A wire network of five cells at flux 2/5 per square

· 1 1 1 2 ·
· 1 1 1 3 3
4 1 1 1 3 ·
· 5 · · · ·

Equal digits mark the unit squares of one cell, and thin wires follow the cells' outlines. With f = 2/5 flux quanta per square, bound the lowest eigenvalue λ of (−i d/ds − a)², where a is the vector potential along a wire and junctions are Kirchhoff. In a superconductor, λ sets the Little–Parks shift of Tc.

Bounds are rounded outwards (lower ones down, upper ones up). Percentages come from the printed bounds.

From the picture's lower left corner, the junctions are at A(4, 4), B(4, 3), C(5, 3), D(1, 2), E(1, 1), F(2, 1), G(4, 1). A ring of length P whose flux is δ from an integer costs at least (2πδ/P)². Share out each wire's kinetic energy among rings:

cells enclosed | wires | P | flux | level | share | share×level ≥
1 | AB AD BG DE EF FG | 12 | 18/5 | π²/225 | 1/2 | 0.0219
2 | AB AC BC | 4 | 2/5 | π²/25 | 1/4 | 0.0986
3 | BC BG CG | 8 | 6/5 | π²/400 | 1/4 | 0.0061
4 | DE DE′ | 4 | 2/5 | π²/25 | 1/4 | 0.0986
5 | EF EF′ | 4 | 2/5 | π²/25 | 1/4 | 0.0986
2, 3 | AB AC BG CG | 10 | 8/5 | 4π²/625 | 1/4 | 0.0157
1, 2, 3, 4 | AC AD CG DE′ EF FG | 18 | 28/5 | 4π²/2025 | 1/4 | 0.0048
1, 2, 3, 5 | AC AD CG DE EF′ FG | 18 | 28/5 | 4π²/2025 | 1/4 | 0.0048

No wire's shares may exceed 1 in all, and each wire collects share×level from every ring through it. The phase θ is for later.

wire | cells beside it | ℓ | θ = 2πf∫x dy | share used | cost per probability
AB | 1, 2 | 1 | −16π/5 | 1 | 0.0219 + 0.0986 + 0.0157 = 0.1362
AC | 2 | 2 | −4π | 1 | 0.0986 + 0.0157 + 0.0048 + 0.0048 = 0.1239
AD | 1 | 5 | −8π/5 | 1 | 0.0219 + 0.0048 + 0.0048 = 0.0315
BC | 2, 3 | 1 | 0 | 1/2 | 0.0986 + 0.0061 = 0.1047
BG | 1, 3 | 2 | −32π/5 | 1 | 0.0219 + 0.0061 + 0.0157 = 0.0437
CG | 3 | 5 | −44π/5 | 1 | 0.0061 + 0.0157 + 0.0048 + 0.0048 = 0.0314
DE | 1, 4 | 1 | −4π/5 | 1 | 0.0219 + 0.0986 + 0.0048 = 0.1253
DE′ | 4 | 3 | 0 | 1/2 | 0.0986 + 0.0048 = 0.1034
EF | 1, 5 | 1 | 0 | 1 | 0.0219 + 0.0986 + 0.0048 = 0.1253
EF′ | 5 | 3 | 4π/5 | 1/2 | 0.0986 + 0.0048 = 0.1034
FG | 1 | 2 | 0 | 1 | 0.0219 + 0.0048 + 0.0048 = 0.0315

The cheapest wire bounds the whole, so λ ≥ 0.0314, set by CG. From above, London's trial state has constant modulus. If its phase winds (4, 0, 1, 0, 0) times around the cells, its loop currents 2πj obey Kirchhoff's equations, with lengths as resistances and winding − flux as the source:

12j₁ − j₂ − 2j₃ − j₄ − j₅ = 4 − 18/5
−j₁ + 4j₂ − j₃ = −2/5
−2j₁ − j₂ + 8j₃ = 1 − 6/5
−j₁ + 4j₄ = −2/5
−j₁ + 4j₅ = −2/5

Thus j ≈ (0.0012, −0.1093, −0.0384, −0.0997, −0.0997), and Σj×(right side) ≈ 0.1316. Times 4π², over the total length 26, this gives λ ≤ 0.1999. The windings (4, 1, 1, 0, 0) give the next-lowest value, 0.2748.

Solving on each wire gives an exact count. The levels below k² number Σ⌊kℓ/π⌋ plus the negative pivots of the Hermitian matrix with diagonal Σ cot kℓ and off-diagonals −Σexp(iθ)/sin kℓ.

Here every kℓ is below π, so only the pivots count.

k | pivots, A to G | count
0.3592 | 3.58, 4.21, 1.98, 2.44, 4.70, 3.46, 0.00086 | 0
0.3593 | 3.58, 4.21, 1.98, 2.44, 4.70, 3.46, −0.0015 | 1

The count gives 0.129024 ≤ λ ≤ 0.129097. The rings reach 24% of that upper bound, and London's exceeds it by 55%.

The three methods at this and other fields:

flux f | rings' bound, best shares | λ | London's bound | windings
1/16 | 0.0124 | 0.0273 to 0.0274 | 0.0283 | (1, 0, 0, 0, 0)
1/8 | 0.0345 | 0.0510 to 0.0511 | 0.0664 | (1, 0, 0, 0, 0)
3/16 | 0.0260 | 0.0733 to 0.0734 | 0.0816 | (2, 0, 1, 0, 0)
1/4 | 0.0350 | 0.0810 to 0.0811 | 0.0991 | (2, 0, 1, 0, 0)
3/8 | 0.0369 | 0.116 to 0.117 | 0.181 | (4, 0, 1, 0, 0)
2/5 | 0.0331 | 0.129024 to 0.129097 | 0.200 | (4, 0, 1, 0, 0)
1/2 | 0.0580 | 0.162 to 0.163 | 0.321 | (4, 1, 1, 1, 1)